An expectation value from energy bounds for a linear-plus-quadratic potential in three dimensions

(a) A particle in three dimensions has H = −∇² + V with V = r² + r/2 (ħ²/2m = 1). E₀ is its lowest energy. Enclose ⟨r²⟩₀, the average in the eigenstate of energy E₀.
(b) E₀ is its lowest energy with angular momentum ℓ = 2. The rest is as in (a).
(c) E₀ is its lowest energy with angular momentum ℓ = 3. The rest is as in (a).

Bounds are rounded outwards (lower ones down, upper ones up). Gaps and percentages come from the rounded numbers as printed.

(a) The ground state has no node, so work among radial states. Here ∇²ψ = ψ″ + 2ψ′/r, with weight r².

If H + λO ≥ e, then E₀ + λ⟨O⟩₀ ≥ e. With an upper bound on E₀, each sign of λ bounds ⟨O⟩₀ from one side. Here O = r². The state ψ = e^(−a²r²/2) has ⟨rⁿ⁺²⟩/⟨rⁿ⟩ = (n + 3)/(2a²) and ⟨r⟩ = 2/(√π·a), and kinetic energy 3a²/2. So ⟨H⟩ = 3a²/2 + 3/(2a²) + 1/(√π·a), which has a minimum near a = 1.05, and a = 21/20 gives E₀ ≤ 1323/800 + 200/147 + 20/(21√π) < 3.552. That decimal is used below.

For real W(r), integrating ‖ψ′ + Wψ‖² by parts gives H = A†A + U, with A = d/dr + W and U = V + div W − W², where div W = W′ + 2W/r (it is enough to treat ψ that vanish near r = 0). As A†A ≥ 0, H ≥ inf U, and a number lies under U if the difference can be written with no negative term.

With λ = 1/2, V becomes 3r²/2 + r/2. For W = 61r/50 + 1/10,
  div W = 183/50 + 1/(5r) and W² = 3721r²/2500 + 61r/250 + 1/100
  U = 29r²/2500 + 32r/125 + 73/20 + 1/(5r)
  r(U − 41/10) = 29r³/2500 + 32r²/125 − 9r/20 + 1/5 = (81/320)(r − 8/9)² + 29r³/2500 + 23r²/8000 ≥ 0
so H + (1/2)O ≥ 41/10 = 4.1. Hence ⟨O⟩₀ ≥ (41/10 − 3.552)/(1/2) = 137/125 > 1.09.

With λ = −1/2, V becomes r²/2 + r/2. For W = 7r/10 + 3/20,
  div W = 21/10 + 3/(10r) and W² = 49r²/100 + 21r/100 + 9/400
  U = r²/100 + 29r/100 + 831/400 + 3/(10r)
  r(U − 8/3) = r³/100 + 29r²/100 − 707r/1200 + 3/10 = (r − 1)²(r/100 + 3/10) + r²/100 + r/1200 ≥ 0
so H − (1/2)O ≥ 8/3 > 2.66. Hence ⟨O⟩₀ ≤ (8/3 − 3.552)/(−1/2) = 664/375 < 1.78.

So 1.09 ≤ ⟨r²⟩₀ ≤ 1.78, a gap of 61% of the observable's standard deviation (1.13). Numerically (uncertified) ⟨r²⟩₀ ≈ 1.371. On the same scale the lower bound misses it by 25%, and the upper by 36%.

(b) Writing ψ = r²Yf(r), with Y a spherical harmonic, makes f a radial function in 7 dimensions, with ∇²f = f″ + 6f′/r and weight r⁶.

The state f = e^(−a²r²/2) has ⟨rⁿ⁺²⟩/⟨rⁿ⟩ = (n + 7)/(2a²) and ⟨r⟩ = 16/(5√π·a), and kinetic energy 7a²/2. So ⟨H⟩ = 7a²/2 + 7/(2a²) + 8/(5√π·a), which has a minimum near a = 1.03, and a = 26/25 gives E₀ ≤ 2366/625 + 4375/1352 + 20/(13√π) < 7.890. That decimal is used below.

For real W(r), integrating ‖f′ + Wf‖² by parts gives H = A†A + U, with A = d/dr + W and U = V + div W − W², where div W = W′ + 6W/r (it is enough to treat f that vanish near r = 0).

With λ = 1/3, V becomes 4r²/3 + r/2. For W = 23r/20 + 9/80,
  div W = 161/20 + 27/(40r) and W² = 529r²/400 + 207r/800 + 81/6400
  U = 13r²/1200 + 193r/800 + 51439/6400 + 27/(40r)
  r(U − 3549/400) = 13r³/1200 + 193r²/800 − 1069r/1280 + 27/40 = (r − 3/2)²(13r/1200 + 1937/38400) + (343/1536)(r − 111/70)² ≥ 0
so H + (1/3)O ≥ 3549/400 > 8.87. Hence ⟨O⟩₀ ≥ (3549/400 − 7.89)/(1/3) = 1179/400 > 2.94.

With λ = −1/3, V becomes 2r²/3 + r/2. For W = 13r/16 + 5/32,
  div W = 91/16 + 15/(16r) and W² = 169r²/256 + 65r/256 + 25/1024
  U = 5r²/768 + 63r/256 + 5799/1024 + 15/(16r)
  r(U − 166/25) = 5r³/768 + 63r²/256 − 25009r/25600 + 15/16 = (5/768)r(r − 3/2)² + (17/64)(r − 15/8)² + 29r/6400 + 15/4096 ≥ 0
so H − (1/3)O ≥ 166/25 = 6.64. Hence ⟨O⟩₀ ≤ (166/25 − 7.89)/(−1/3) = 15/4 = 3.75.

So 2.94 ≤ ⟨r²⟩₀ ≤ 3.75, a gap of 46% of the observable's standard deviation (1.77). Numerically (uncertified) ⟨r²⟩₀ ≈ 3.288. On the same scale the lower bound misses it by 20%, and the upper by 26%.

(c) Writing ψ = r³Yf(r), with Y a spherical harmonic, makes f a radial function in 9 dimensions, with ∇²f = f″ + 8f′/r and weight r⁸.

The state f = e^(−a²r²/2) has ⟨rⁿ⁺²⟩/⟨rⁿ⟩ = (n + 9)/(2a²) and ⟨r⟩ = 128/(35√π·a), and kinetic energy 9a²/2. So ⟨H⟩ = 9a²/2 + 9/(2a²) + 64/(35√π·a), which has a minimum near a = 1.03, and a = 26/25 gives E₀ ≤ 3042/625 + 5625/1352 + 160/(91√π) < 10.020. That decimal is used below.

For real W(r), integrating ‖f′ + Wf‖² by parts gives H = A†A + U, with A = d/dr + W and U = V + div W − W², where div W = W′ + 8W/r (it is enough to treat f that vanish near r = 0).

With λ = 1/3, V becomes 4r²/3 + r/2. For W = 23r/20 + 11/100,
  div W = 207/20 + 22/(25r) and W² = 529r²/400 + 253r/1000 + 121/10000
  U = 13r²/1200 + 247r/1000 + 103379/10000 + 22/(25r)
  r(U − 5653/500) = 13r³/1200 + 247r²/1000 − 9681r/10000 + 22/25 = (r − 9/5)²(13r/1200 + 11/125) + (99/500)(r − 26/15)² ≥ 0
so H + (1/3)O ≥ 5653/500 > 11.30. Hence ⟨O⟩₀ ≥ (5653/500 − 10.02)/(1/3) = 1929/500 > 3.85.

With λ = −1/3, V becomes 2r²/3 + r/2. For W = 13r/16 + 5/32,
  div W = 117/16 + 5/(4r) and W² = 169r²/256 + 65r/256 + 25/1024
  U = 5r²/768 + 63r/256 + 7463/1024 + 5/(4r)
  r(U − 337/40) = 5r³/768 + 63r²/256 − 5821r/5120 + 5/4 = (r − 5/2)²(5r/768 + 11/384) + (1/4)(r − 331/160)² + 317/307200 ≥ 0
so H − (1/3)O ≥ 337/40 > 8.42. Hence ⟨O⟩₀ ≤ (337/40 − 10.02)/(−1/3) = 957/200 < 4.79.

So 3.85 ≤ ⟨r²⟩₀ ≤ 4.79, a gap of 47% of the observable's standard deviation (2.02). Numerically (uncertified) ⟨r²⟩₀ ≈ 4.256. On the same scale the lower bound misses it by 20%, and the upper by 26%.